Local energies for the quantum Blume–Capel model on an open chain of three sites

The bonds ⟨ij⟩ are 1–2, 2–3. For spins 1, H = Σ J SᵢᶻSⱼᶻ + Σ D (Sᵢᶻ)² − Σ h Sᵢˣ. Enclose the lowest eigenvalue E₀ for
  (a) J = −3; D = 2; h = 2
  (b) J = −1; D = 2 on site 2 and 1 elsewhere; h = 2 on site 2 and 4 elsewhere

Bounds are rounded outwards (lower ones down, upper ones up). Percentages come from the rounded numbers as printed.

(a) To avoid roots, write each coefficient as ψ times √2 for every site with Sᶻ = 0. No off-diagonal element is positive, so by Perron–Frobenius some ground state is nonnegative and has every symmetry. Up to the site permutation (1 3), and flipping all spins, the amplitudes (with their weights) are ψ₁ on ↑↑↑ (2), ψ₂ on ↑↑0 (8), ψ₃ on ↑↑↓ (4), ψ₄ on ↑0↑ (4), ψ₅ on ↑00 (16), ψ₆ on ↑0↓ (4), ψ₇ on ↑↓↑ (2), ψ₈ on ↑↓0 (8), ψ₉ on 0↑0 (8), ψ₁₀ on 000 (8). The weight w counts the configurations that share an amplitude, times 2 for each site with Sᶻ = 0. H is symmetric for the squared norm Σ wψ², and ⟨H⟩ = Σ wψ(Hψ)/Σ wψ². On the amplitudes, H acts as
  (Hψ)₁ = −4ψ₂ − 2ψ₄
  (Hψ)₂ = −ψ₁ + ψ₂ − ψ₃ − 2ψ₅ − 2ψ₉
  (Hψ)₃ = −2ψ₂ + 6ψ₃ − 2ψ₆ − 2ψ₈
  (Hψ)₄ = −ψ₁ + 4ψ₄ − 4ψ₅ − ψ₇
  (Hψ)₅ = −ψ₂ − ψ₄ + 2ψ₅ − ψ₆ − ψ₈ − 2ψ₁₀
  (Hψ)₆ = −2ψ₃ − 4ψ₅ + 4ψ₆
  (Hψ)₇ = −2ψ₄ + 12ψ₇ − 4ψ₈
  (Hψ)₈ = −ψ₃ − 2ψ₅ − ψ₇ + 7ψ₈ − 2ψ₉
  (Hψ)₉ = −2ψ₂ − 2ψ₈ + 2ψ₉ − 2ψ₁₀
  (Hψ)₁₀ = −4ψ₅ − 2ψ₉
The row sums are −6, −5, 0, −2, −4, −2, 6, 1, −4, −6, so E₀ ≥ −6 (Gershgorin).

For any positive ψ, the lowest level is a weighted average of the entry-by-entry ratios Hψ/ψ, as the overlap of ψ with that nonnegative ground state shows. So the least ratio is a lower bound (Barta), while ⟨H⟩ is an upper bound. ψ = (6, 5, 2, 3, 4, 3, 1, 2, 5, 6) gives Hψ = (−26, −21, −8, −11, −17, −8, −2, −7, −16, −26), with ratios of about −4.33, −4.2, −4, −3.67, −4.25, −2.67, −2, −3.5, −3.2, −4.33. The least gives E₀ ≥ −13/3 ≥ −4.3334, and ⟨H⟩ = (−312 − 840 − 64 − 132 − 1088 − 96 − 4 − 112 − 640 − 1248)/(72 + 200 + 16 + 36 + 256 + 36 + 2 + 32 + 200 + 288) = −2268/569 ≤ −3.9859.

ψ = (13, 10, 4, 6, 8, 5, 2, 4, 9, 12) gives Hψ = (−52, −41, −14, −23, −33, −20, −4, −12, −34, −50), with ratios of about −4, −4.1, −3.5, −3.83, −4.125, −4, −2, −3, −3.78, −4.17. The least gives E₀ ≥ −25/6 ≥ −4.1667, and ⟨H⟩ = (−1352 − 3280 − 224 − 552 − 4224 − 400 − 16 − 384 − 2448 − 4800)/(338 + 800 + 64 + 144 + 1024 + 100 + 8 + 128 + 648 + 1152) = −8840/2203 ≤ −4.0127.

Hence −4.1667 ≤ E₀ ≤ −4.0127, a gap of 3.8% of the trial energy's depth below the best unsymmetrized configuration (at 0). Numerically (uncertified) E₀ ≈ −4.0210, so the lower bound has 95% of the slack.

(b) Now
  (Hψ)₁ = 2ψ₁ − 8ψ₂ − 2ψ₄
  (Hψ)₂ = −2ψ₁ + 2ψ₂ − 2ψ₃ − 2ψ₅ − 4ψ₉
  (Hψ)₃ = −4ψ₂ + 4ψ₃ − 2ψ₆ − 4ψ₈
  (Hψ)₄ = −ψ₁ + 2ψ₄ − 8ψ₅ − ψ₇
  (Hψ)₅ = −ψ₂ − 2ψ₄ + ψ₅ − 2ψ₆ − ψ₈ − 4ψ₁₀
  (Hψ)₆ = −2ψ₃ − 8ψ₅ + 2ψ₆
  (Hψ)₇ = −2ψ₄ + 6ψ₇ − 8ψ₈
  (Hψ)₈ = −2ψ₃ − 2ψ₅ − 2ψ₇ + 4ψ₈ − 4ψ₉
  (Hψ)₉ = −4ψ₂ − 4ψ₈ + 2ψ₉ − 2ψ₁₀
  (Hψ)₁₀ = −8ψ₅ − 2ψ₉
The row sums are −8, −8, −6, −8, −9, −8, −4, −6, −8, −10, so E₀ ≥ −10.

ψ = (4, 4, 3, 5, 5, 5, 3, 3, 4, 6) gives Hψ = (−34, −32, −26, −37, −46, −36, −16, −26, −32, −48), with ratios of about −8.5, −8, −8.67, −7.4, −9.2, −7.2, −5.33, −8.67, −8, −8. The least gives E₀ ≥ −46/5 = −9.2, and ⟨H⟩ = (−272 − 1024 − 312 − 740 − 3680 − 720 − 96 − 624 − 1024 − 2304)/(32 + 128 + 36 + 100 + 400 + 100 + 18 + 72 + 128 + 288) = −5398/651 ≤ −8.2918.

ψ = (12, 12, 9, 14, 16, 14, 7, 9, 12, 18) gives Hψ = (−100, −98, −76, −119, −133, −118, −58, −76, −96, −152), with ratios of about −8.33, −8.17, −8.44, −8.5, −8.31, −8.43, −8.29, −8.44, −8, −8.44. The least gives E₀ ≥ −17/2 = −8.5, and ⟨H⟩ = (−2400 − 9408 − 2736 − 6664 − 34048 − 6608 − 812 − 5472 − 9216 − 21888)/(288 + 1152 + 324 + 784 + 4096 + 784 + 98 + 648 + 1152 + 2592) ≤ −8.3279.

Hence −8.5 ≤ E₀ ≤ −8.3279, a gap of 2.1% of the trial energy's depth below the best unsymmetrized configuration (at 0). Numerically E₀ ≈ −8.3305, so the lower bound has 98% of the slack.